Temple's bound for H₆⁵⁺ as a piece of the simple cubic lattice

Nuclei 1–6, each of charge 1, are fixed at (0,0,0), (0,1,0), (0,1,1), (1,0,0), (1,0,1) and (1,1,1), in units of 2. An electron in ℝ³, at distances r₁, …, r₆ from them, has H = −½Δ − 1/r₁ − … − 1/r₆ in atomic units. We enclose its ground energy E from a trial function's mean ⟨H⟩ and variance σ².

Bounds are rounded outwards (lower ones down, upper ones up), and gaps come from the printed numbers. Each basis's ⟨H⟩ and Eckart's numerator are rounded up, and ρ and Eckart's denominator down.

The point group D₃d makes all 6 sites equivalent. The distances, which the sums use unrounded, are
site | to 1 | to 2 | to 3 | to 4 | to 5 | to 6 | others' charge/distance, summed | ⟨H⟩ in its 1s orbital
1 | 0 | 2 | 2.83 | 2 | 2.83 | 3.46 | 2.00 | −2.43

The ground state has no node, so the group leaves it unchanged, and all trial functions below are invariant too. If ρ is at most the next level of that symmetry, then ⟨(H−E)(H−ρ)⟩ ≥ 0, so E ≥ ⟨H⟩ − σ²/(ρ − ⟨H⟩) once ⟨H⟩ < ρ. Birman–Schwinger with N Sturmian shells on each of the 6 sites and a bounded tail certifies these floors under the first three such levels:
N | lowest | second | third | time
2 | −3.73 | −2.67 | −2.42 | 30 ms
4 | −2.97 | −1.73 | −1.51 | 30 ms
6 | −2.93 | −1.67 | −1.45 | 30 ms
8 | −2.93 | −1.67 | −1.45 | 50 ms
12 | −2.92 | −1.66 | −1.44 | 0.4 s
19 | −2.917 | −1.660 | −1.438 | 10 s
So take ρ = −1.66.

As a first trial function u, add up
10e^(−0.5rᵢ²) + 6e^(−3rᵢ²) for i = 1–6.
With T = −½Δ and V = T − H, normalized u has ⟨T⟩ = 0.49, ⟨V⟩ = 3.30, ‖Tu‖² = 0.833, 2⟨Tu,Vu⟩ = 4.467 and ⟨V²⟩ = 12.021. So ⟨H⟩ is in [−2.82, −2.81] and σ² = ‖Hu‖² − ⟨H⟩² ≈ 0.833 − 4.467 + 12.021 − 7.948, from unrounded integrals, is at most 0.440, which gives E ≥ −2.82 − 0.440/1.15 ≥ −3.21.

Now give each site Gaussians with exponents 0.025×2.5ʲ, j = 0–31 for s, 1–10 for p, 1–6 for d and 2–4 for f, and keep their combinations of that symmetry; the interval integrals take 5.2 s. Temple uses the Ritz vector, and Lehmann's bound is Temple's maximized over the basis, which grows in j or in angular momentum, whichever gives the smaller σ². The split is the percentage of σ² within 0.12 of a site, from 0.12 to 1.2, and beyond 1.2 (uncertified).
basis | size | ⟨H⟩ | σ² ≤ | split | Temple | Lehmann | its gap/(−E)
s, j≤3 | 4 | −2.780 | 0.559 | 30/51/19 | −3.28 | −3.20 | 14%
sp, j≤3 | 10 | −2.863 | 0.390 | 38/52/10 | −3.19 | −3.13 | 9.2%
sp, j≤6 | 19 | −2.909 | 0.234 | 81/14/5 | −3.10 | −3.06 | 5.2%
sp, j≤10 | 31 | −2.9105 | 0.0607 | 71/12/17 | −2.960 | −2.954 | 1.5%
sp, j≤15 | 36 | −2.9106 | 0.0221 | 20/32/48 | −2.929 | −2.922 | 0.39%
spd, j≤15 | 54 | −2.91622 | 0.00555 | 79/6/15 | −2.9207 | −2.9205 | 0.15%
spd, j≤20 | 59 | −2.916223 | 0.00162 | 28/20/52 | −2.91752 | −2.91703 | 0.028%
spdf, j≤20 | 71 | −2.916472 | 0.000490 | 92/4/4 | −2.91687 | −2.91685 | 0.013%
spdf, j≤25 | 76 | −2.9164729 | 8.82×10⁻⁵ | 53/23/24 | −2.916544 | −2.916538 | 0.0022%
spdf, j≤31 | 82 | −2.9164729 | 4.61×10⁻⁵ | 10/43/47 | −2.916510 | −2.916504 | 0.0011%
In the last row Temple's bound is 4.61×10⁻⁵/1.26 ≈ 3.7×10⁻⁵ under ⟨H⟩, and beats the Sturmian floor −2.917.

Raising the top exponent from 2.3×10⁶ to 2.2×10⁸ divides σ² by 5.6 and lifts Temple's bound by 0.00033, while the unrounded ⟨H⟩ moves by less than 10⁻⁹. In the row sp, j≤15, Lehmann's vector cuts Temple's error, measured from −2.9164729, 2.3-fold although only 95% of it is the wanted state; 5% is the last row's second Ritz state, at −1.66.

Leaving out some of the 82 functions moves the two unrounded bounds as follows:
left out | ⟨H⟩ rises by | Lehmann falls by
j>10 | 6.7×10⁻⁶ | 0.0081
exponents up to 0.0625 | 4.2×10⁻⁷ | 7.3×10⁻⁷
p | 0.0018 | 0.0030
d | 0.0034 | 0.00078
f | 0.00025 | 0.00012

With ρ = −2.67 from N = 2, Temple's last gap would be 0.00019 in place of 3.7×10⁻⁵. Ignoring symmetry, ρ couldn't exceed the first excited level, about −2.462 (uncertified), which would widen the gap at least 2.7-fold. Lehmann's method with two levels under ρ = −1.44 gives E ≥ −2.916500. Its floor for the second level of this symmetry is no better than the Sturmian one, which, with the second Ritz value, puts that level in [−1.6600, −1.6588], which is [1.2564, 1.2577] above E. By Eckart's inequality, at most (⟨H⟩ − E)/(ρ − E) ≤ 2.8×10⁻⁵/1.25 ≤ 2.3×10⁻⁵ of the last Ritz vector's squared norm lies outside the true state. Altogether −2.9165 ≤ E ≤ −2.9164729.